A few dressed operators in place of all of T1 and T2: 4 electrons in 4 orbitals of the anion [CH2-]C1NO1

The anion C₂H₄NO⁻ (SMILES [CH2-]C1NO1, with its heavy atoms numbered from the left). Bond lengths in Å: C1–C2 1.37; C2–N 1.73; N–O 1.46. We keep 4 electrons in 4 localized RHF/cc-pVDZ orbitals, and freeze the other 28. Filled in the mean field: 1 = σ(N–O), 2 = sp(C2) + sp(N). Empty: 3 = σ*(C1–C2–N), 4 = σ*(N–O).

H = Σ h_pq E_pq + ½ Σ (pq|rs)(E_pq E_rs − δ_qr E_ps), where E_pq = a_p†a_q + b_p†b_q, and a and b annihilate up and down electrons. Our bounds are for this finite model, defined by these rounded integrals, with h_pq = h_qp, (pq|rs) = (qp|rs) = (rs|pq) and all others zero. All energies are in millihartree.
h11 = −2269, h22 = −1790, h33 = −922, h44 = −1493, h12 = −132, h13 = 82, h14 = −147, h23 = 199, h24 = −71, h34 = 7
(11|11) = 738, (11|22) = 465, (11|33) = 371, (11|44) = 663, (22|22) = 628, (22|33) = 431, (22|44) = 519, (33|33) = 506, (33|44) = 371, (44|44) = 687
(12|12) = 26, (13|13) = 18, (14|14) = 188, (23|23) = 99, (24|24) = 28, (34|34) = 15
(11|12) = −4, (11|13) = −58, (11|14) = −55, (11|23) = −49, (11|24) = 33, (11|34) = 17, (22|12) = 27, (22|13) = −6, (22|14) = 111, (22|23) = −100, (22|24) = 16, (22|34) = −18, (33|12) = 34, (33|13) = 22, (33|14) = 20, (33|23) = 43, (33|24) = 14, (33|34) = −17, (44|12) = −5, (44|13) = −50, (44|14) = 27, (44|23) = −95, (44|24) = 21, (44|34) = 7
(12|13) = 2, (12|14) = 12, (12|23) = 12, (12|24) = 20, (12|34) = −14, (13|14) = 14, (13|23) = 19, (13|24) = −11, (13|34) = −2, (14|23) = −62, (14|24) = −12, (14|34) = −33, (23|24) = 3, (23|34) = 2, (24|34) = −10

Can we bound the energy E of the lowest singlet to within 0.2 with a few well-chosen sums of cubic operators? The variational 2-RDM (two-electron reduced density matrix) lower bound, or bootstrap, is a semidefinite program. Its unknowns are the one- and two-body moments (expectation values), and it minimizes ⟨H⟩ under conditions that the true state meets. The moments that it finds, the minimizer, need not be those of any state. They can be taken real, and averaged over spin rotations. We start with the sum rules ⟨N⟩ = 4, ⟨E_pq N⟩ = 4⟨E_pq⟩ and ⟨S²⟩ = 0, and with ⟨O†O⟩ ≥ 0 for every O that removes two electrons (the P condition), adds two (Q) or moves one (G). The three-index conditions T1 and T2 are large, so we impose them only on a few chosen operators, such as eigenvectors of their matrices at the current minimizer. Each can give a separate inequality, or a row of a small matrix, which covers their combinations too. At each step we try further conditions, shortlist them by their results, and from that list keep the cheapest that meets the target, or else the cheapest that gains at least half as much as the best.

For orbital 1, say, α1 = a1†a1, β1 = b1†b1, α1′ = 1 − α1, n1 = E11, m1 = 2 − n1, S1 is its spin, and z1 and d1 project on zero and double occupation. A configuration lists the number of electrons in each orbital. The upper bound comes from a trial state, here the lowest singlet eigenvector, at −4982.751. Its main configurations, with their weights rounded down, are 2200 97.1%, 0202 1.1%, 2020 0.64%, 1111 0.50%, 2110 0.22%, 1102 0.10%. Numbers are computed in floating point unless they are called proved. Proved bounds are rounded outwards. Unproved energies and gains can be off by 1 in their last digit, as we round them so that they add up. Working uses the printed numbers, an expectation value given without working uses the unrounded moments, and a 0 may be a small number rounded.

Step 1. P, Q and G give −4984.594, which leaves a gap of 1.843. We show a few of the moments, rounded, in units of 10⁻⁴. We mostly pick ones that differ a lot from the trial state's, or that a test below depends on.
moment | meaning | trial state | minimizer
d4 | σ*(N–O) doubly occupied | 135 | 143
m1m2 | holes in σ(N–O) times holes in orbital 2 | 72 | 198
m1n3 | holes in σ(N–O) times electrons in σ*(C1–C2–N) | 71 | 190
n3n4 | electrons in σ*(C1–C2–N) times electrons in σ*(N–O) | 64 | 199
S3·S4 | spin correlation of σ*(C1–C2–N) and σ*(N–O) | −21 | −38
E32² | a pair from orbital 2 to σ*(C1–C2–N) | −1611 | −1706
E41² | a pair from σ(N–O) to σ*(N–O) | −2146 | −2238
Against the trial state, the minimizer changes the terms of H that move no electrons by +2.35. Among the others, it saves most on moving a pair from σ(N–O) to σ*(N–O) (−1.73), then a pair from orbital 2 to σ*(C1–C2–N) (−0.95), then two electrons from σ(N–O) and orbital 2 to σ*(C1–C2–N) and σ*(N–O) (−0.89).
With K = n3 + n4 electrons excited, ⟨K(K − 1)⟩/⟨K⟩ would be 1 for double excitations alone. It is 0.98 in the trial state and 1.44 in the minimizer, whose excitations come in larger bunches.

Erdahl's T1 condition is ⟨O†O + OO†⟩ ≥ 0 for any sum O of products of three annihilators. The three-body terms cancel. T2 is like T1, but for products of a creator followed by two annihilators.
We count one eigenvector for each spin multiplet, and mark the quartets with a star. T1's lowest eigenvalues are −38, −33, −30, −27, −19, −12, −8.1, −3.8. T2's lowest eigenvalues are −61, −57, −54, −51, −49, −45, −42, −39. The lowest eigenvector of T2 begins 0.41 a1†a4b2 + 0.30 a1†a3b2 − 0.28 a3†b4a4 − 0.25 a2†a4b1 − 0.25 a1†b4a2. These terms carry 46% of its weight, and on their own give ⟨O†O + OO†⟩ = 46, so the small terms are what makes it negative.

To find the numbered tests, we scan thousands of simple three-index inequalities at the minimizer, and pick a few that it breaks, favouring short ones with a large estimated gain.

(1) This tests the amplitude for moving two electrons from σ(N–O) and σ*(C1–C2–N) to orbital 2 and σ*(N–O) with the T2 operators u = b4†a3a4, v = b1†a1a2 and w = b1†a2a4, writing (u,v) for ⟨u†v + vu†⟩.
(u,u) = ⟨α3α4β4′ + α3′α4′β4⟩ = ⟨β4 + α3α4 − α3β4 − α4β4⟩ = 172 + 37 − 63 − 143 = 3
(v,v) = ⟨α1β1′α2 + α1′β1α2′⟩ = ⟨β1′ − α1′β1′ + α1′α2′ − β1′α2′⟩ = 163 − 133 + 37 − 62 = 5
(w,w) = ⟨β1′α2α4 + β1α2′α4′⟩ = ⟨α2′ − β1′α2′ + β1′α4 − α2′α4⟩ = 130 − 62 + 139 − 48 = 159
(u,v) = 0
(u,w) = ⟨−a2†b4†b1a3⟩ = 47
(v,w) = ⟨−a4†a1β1′ + a4†a1α2′⟩ = −(−21) + 12 = 33
For O = 3u + 2v − w, (O,O) = 9(3) + 4(5) + 159 + 12(0) − 6(47) − 4(33) = −208, which is impossible. The trial state gives 21.2.

T2′ extends T2 by letting each of its two squares add its own single annihilators, on any of the same orbitals, to O. Three sets in braces give the orbitals for each of O's three factors. Eigenvectors halfway to the trial state are taken at the mean of its moments and the minimizer's. Hastings's perturbative operators are [T, a_p] for empty p and [T†, a_p] for filled p, where T = ½ Σ (pi|qj) E_pi E_qj/(ε_i + ε_j − ε_p − ε_q), over filled i, j and empty p, q, has the double excitations of first-order perturbation theory, and ε is the diagonal of the Fock matrix.
A condition's cost is its number of Lagrange multipliers: one for an equation or inequality, and r(r + 1)/2 for each spin block with r rows, which makes 424 for P, Q and G. Its gain is the rise in the bound when we add it and solve again.
To search for good orbitals for a type of condition, we estimate the gains of many choices, solve with up to three of the most promising, and list the best. Other candidates may just take the orbitals of a numbered test. In all we solve with 13 conditions, and list 12.
condition | cost | gain
lowest T1 eigenvector | 1 | 0.620
lowest T2 eigenvector | 1 | 0.484
(1) alone | 1 | 0.238
6 lowest T1 eigenvectors as separate inequalities | 6 | 0.626
6 lowest T2 eigenvectors as separate inequalities | 6 | 0.534
10 lowest T1 eigenvectors as separate inequalities | 10 | 0.644
6 lowest T1 eigenvectors as one matrix | 21 | 0.701
6 lowest T2 eigenvectors as one matrix | 21 | 0.587
6 lowest T2 eigenvectors halfway to the trial state as one matrix | 21 | 0.843
T2′ on the commutators [H, a_p] | 78 | 0.000
T2′ on the perturbative operators | 78 | 0.131
T2 on {2,3,4}†{4}{1,2} | 99 | 0.532
We keep the lowest T1 eigenvector, and the gap falls to 1.223.

Step 2.
moment | meaning | trial state | minimizer
n3 | electrons in σ*(C1–C2–N) | 215 | 244
z1 | σ(N–O) empty | 121 | 130
z2 | orbital 2 empty | 74 | 87
m2n3 | holes in orbital 2 times electrons in σ*(C1–C2–N) | 345 | 405
E41² | a pair from σ(N–O) to σ*(N–O) | −2146 | −2217

T1's lowest eigenvalues are −14, −13, −11, −11, −6.5, −4.8, −3.4, −2.2. T2's lowest eigenvalues are −24, −22, −20, −19, −17, −15, −15, −14*. The lowest eigenvector of T2 begins 0.28 a2†b2a1 − 0.25 a4†a3b2 − 0.24 a2†a3b2 + 0.23 a2†b3a1 − 0.21 a2†a4b1. These terms carry 30% of its weight, and on their own give ⟨O†O + OO†⟩ = 17.

(2) This tests the amplitude for moving two electrons from σ(N–O) and σ*(C1–C2–N) to orbital 2 and σ*(N–O) with the T2 operators u = b1†a1a4, v = b2†a2a3 and w = b2†a1a3.
(u,u) = ⟨α1β1′α4 + α1′β1α4′⟩ = ⟨α1′ − α1′β1′ − α1′α4 + β1′α4⟩ = 161 − 130 − 157 + 136 = 10
(v,v) = ⟨α2β2′α3 + α2′β2α3′⟩ = ⟨α2′ − α2′β2′ − α2′α3 + β2′α3⟩ = 128 − 87 − 118 + 85 = 8
(w,w) = ⟨α1β2′α3 + α1′β2α3′⟩ = ⟨α1′ − α1′β2′ − α1′α3 + β2′α3⟩ = 161 − 34 − 19 + 85 = 193
(u,v) = 0
(u,w) = ⟨−a4†b2†b1a3⟩ = −38
(v,w) = ⟨−a2†a1 + a2†a1β2′ + a2†a1α3⟩ = −34 + 0 + 1 = −33
For O = 3u + 3v + w, (O,O) = 9(10) + 9(8) + 193 + 18(0) + 6(−38) + 6(−33) = −71, which is impossible. The trial state gives 20.5.

We solve with 11 conditions, and list 10.
condition | cost | gain
lowest T1 eigenvector | 1 | 0.232
lowest T2 eigenvector | 1 | 0.331
6 lowest T1 eigenvectors as separate inequalities | 6 | 0.455
6 lowest T2 eigenvectors as separate inequalities | 6 | 0.552
(2) with any coefficients | 6 | 0.097
6 lowest T1 eigenvectors as one matrix | 21 | 0.645
6 lowest T2 eigenvectors as one matrix | 21 | 0.657
6 lowest T2 eigenvectors halfway to the trial state as one matrix | 21 | 0.669
6 lowest T1 eigenvectors in one matrix with those kept | 28 | 0.723
T1 on {1}{1,3,4}{2,3,4} | 72 | 0.629
We keep the 6 lowest T2 eigenvectors as separate inequalities, and the gap falls to 0.671.

Step 3. The unit is now 10⁻⁵.
moment | meaning | trial state | minimizer
d3 | σ*(C1–C2–N) doubly occupied | 686 | 767
m2 | holes in orbital 2 | 2343 | 2527
m2n3 | holes in orbital 2 times electrons in σ*(C1–C2–N) | 3450 | 3820
S2·S4 | spin correlation of orbital 2 and σ*(N–O) | 109 | 46
E32² | a pair from orbital 2 to σ*(C1–C2–N) | −16106 | −16909

T1's lowest eigenvalues are −132, −113, −104, −86, −57, −31, −20, −11. T2's lowest eigenvalues are −206, −192, −178, −171, −145, −132*, −119, −113*. The lowest eigenvector of T2 begins 0.33 a1†a3b2 − 0.27 a1†b3a2 + 0.26 a1†b4a1 + 0.25 a3†b4a1 − 0.22 a3†a4b1. These terms carry 36% of its weight, and on their own give ⟨O†O + OO†⟩ = 6720.

(3) This tests the amplitude for moving two electrons from orbital 2 and σ*(C1–C2–N) to σ(N–O) and σ*(N–O) with the T2 operators u = b3†a2a3, v = b4†a2a3 and w = b3†a1a3.
(u,u) = ⟨α2α3β3′ + α2′α3′β3⟩ = ⟨α3 − α2′α3 + α2′β3 − α3β3⟩ = 1149 − 1117 + 793 − 767 = 58
(v,v) = ⟨α2α3β4′ + α2′α3′β4⟩ = ⟨α3 − α2′α3 + α2′β4 − α3β4⟩ = 1149 − 1117 + 322 − 281 = 73
(w,w) = ⟨α1α3β3′ + α1′α3′β3⟩ = ⟨α3 − α1′α3 + α1′β3 − α3β3⟩ = 1149 − 177 + 254 − 767 = 459
(u,v) = ⟨b4†b3α2′ − b4†b3α3⟩ = 83 − 14 = 69
(u,w) = ⟨a2†a1α3 − a2†a1β3⟩ = 26 − (−14) = 40
(v,w) = ⟨−a1†b4†b3a2⟩ = −199
For O = 2u − 2v − w, (O,O) = 4(58) + 4(73) + 459 − 8(69) − 4(40) + 4(−199) = −525, which is impossible. The trial state gives 75.

We solve with 13 conditions, and list 11.
condition | cost | gain
(3) alone | 1 | 0.099
6 lowest T1 eigenvectors as separate inequalities | 6 | 0.208
6 lowest T2 eigenvectors as separate inequalities | 6 | 0.194
8 lowest T1 eigenvectors as separate inequalities | 8 | 0.208
6 lowest T2 eigenvectors as one matrix | 16 | 0.221
6 lowest T1 eigenvectors as one matrix | 21 | 0.282
6 lowest T1 eigenvectors in one matrix with those kept | 28 | 0.331
12 lowest T2 eigenvectors as one matrix | 46 | 0.274
T2 on {3,4}†{2}{3,4} | 46 | 0.067
6 lowest T2 eigenvectors in one matrix with those kept | 67 | 0.337
T2′ on the perturbative operators | 78 | 0.002
We keep the 6 lowest T1 eigenvectors as separate inequalities, and the gap falls to 0.463.

Step 4. The unit is now 10⁻⁴.
moment | meaning | trial state | minimizer
m1n4 | holes in σ(N–O) times electrons in σ*(N–O) | 553 | 563
n3n4 | electrons in σ*(C1–C2–N) times electrons in σ*(N–O) | 64 | 75
S3·S4 | spin correlation of σ*(C1–C2–N) and σ*(N–O) | −21 | −24
E41E23 | electrons from σ(N–O) to σ*(N–O) and from σ*(C1–C2–N) to orbital 2 | −227 | −242
E41E32 | electrons from σ(N–O) to σ*(N–O) and from orbital 2 to σ*(C1–C2–N) | 1301 | 1354
Against the trial state, the minimizer changes the terms of H that move no electrons by +0.36. Among the others, it saves most on moving two electrons from σ(N–O) and orbital 2 to σ*(C1–C2–N) and σ*(N–O) (−0.59), then a pair from σ(N–O) to σ*(N–O) (−0.34).

T1's lowest eigenvalues are −6.8, −6.5, −5.3, −5.1, −2.3, −1.6, −0.2. T2's lowest eigenvalues are −9.4, −9.0, −8.7, −7.9, −7.7, −7.0, −6.8*, −6.5*. The lowest eigenvector of T2 begins 0.41 a4†b3a2 + 0.30 a1†a3b1 − 0.22 a4†a3b2 − 0.21 a3†b3a2 − 0.19 a3†b4a1. These terms carry 39% of its weight, and on their own give ⟨O†O + OO†⟩ = 19.

(4) This tests the amplitude for moving two electrons from σ(N–O) and σ*(C1–C2–N) to orbital 2 and σ*(N–O) with the T1 operators u = b1a3a4, v = a2a4b4 and w = a1b1a3.
(u,u) = ⟨β1α3α4 + β1′α3′α4′⟩ = ⟨β1′ − β1′α3 − β1′α4 + α3α4⟩ = 157 − 24 − 129 + 11 = 15
(v,v) = ⟨α2α4β4 + α2′α4′β4′⟩ = ⟨α2′ − α2′α4 − α2′β4 + α4β4⟩ = 119 − 25 − 33 + 136 = 197
(w,w) = ⟨α1β1α3 + α1′β1′α3′⟩ = ⟨α3 + α1′β1′ − α1′α3 − β1′α3⟩ = 109 + 123 − 15 − 24 = 193
(u,v) = ⟨a2†b4†b1a3⟩ = −47
(u,w) = ⟨−a4†a1β1′ + a4†a1α3⟩ = −(−19) + 12 = 31
(v,w) = 0
For O = 13u + 3v − 2w, (O,O) = 169(15) + 9(197) + 4(193) + 78(−47) − 52(31) − 12(0) = −198, which is impossible. The trial state gives 316.

We solve with 12 conditions, and list 10.
condition | cost | gain
lowest T2 eigenvector | 1 | 0.066
6 lowest T1 eigenvectors as separate inequalities | 6 | 0.128
6 lowest T2 eigenvectors as separate inequalities | 6 | 0.150
(4) with any coefficients | 6 | 0.010
7 lowest T1 eigenvectors as separate inequalities | 7 | 0.149
6 lowest T1 eigenvectors as one matrix | 21 | 0.159
6 lowest T2 eigenvectors as one matrix | 21 | 0.177
6 lowest T2 eigenvectors in one matrix with those kept | 78 | 0.231
6 lowest T1 eigenvectors in one matrix with those kept | 91 | 0.266
T1 on {1,2}{1,2,3}{1,2,4} | 115 | 0.228
We keep the 6 lowest T1 eigenvectors in one matrix with those kept, and the gap falls to 0.197.

These four additions cost 104, and meet the target. Leaving out each addition in turn would lose 0.000, 0.000, 0.000 and 0.266. So step 2's addition, the costliest that the target can spare, could now be dropped, which would save 6 and leave a gap of 0.197. For comparison, P, Q and G would leave 0.164 with all of T1 at a cost of 220, or 0.002 with all of T2′ at a cost of 2928.

For the conditions that we kept, the Lagrange multipliers write H as a constant plus terms with nonnegative expectation values (a sum-of-squares certificate, too long to print). Rounding them and the trial state, checking in exact arithmetic and rounding the result outwards proves −4982.948 ≤ E ≤ −4982.750.
Evaluating the certificate in the trial state shows where the remaining gap is, rounded so as to add up: 0.026 in P, 0.024 in Q, 0.127 in G, 0.003 in step 2's addition and 0.017 in step 4's addition. The other conditions have under 0.001 each.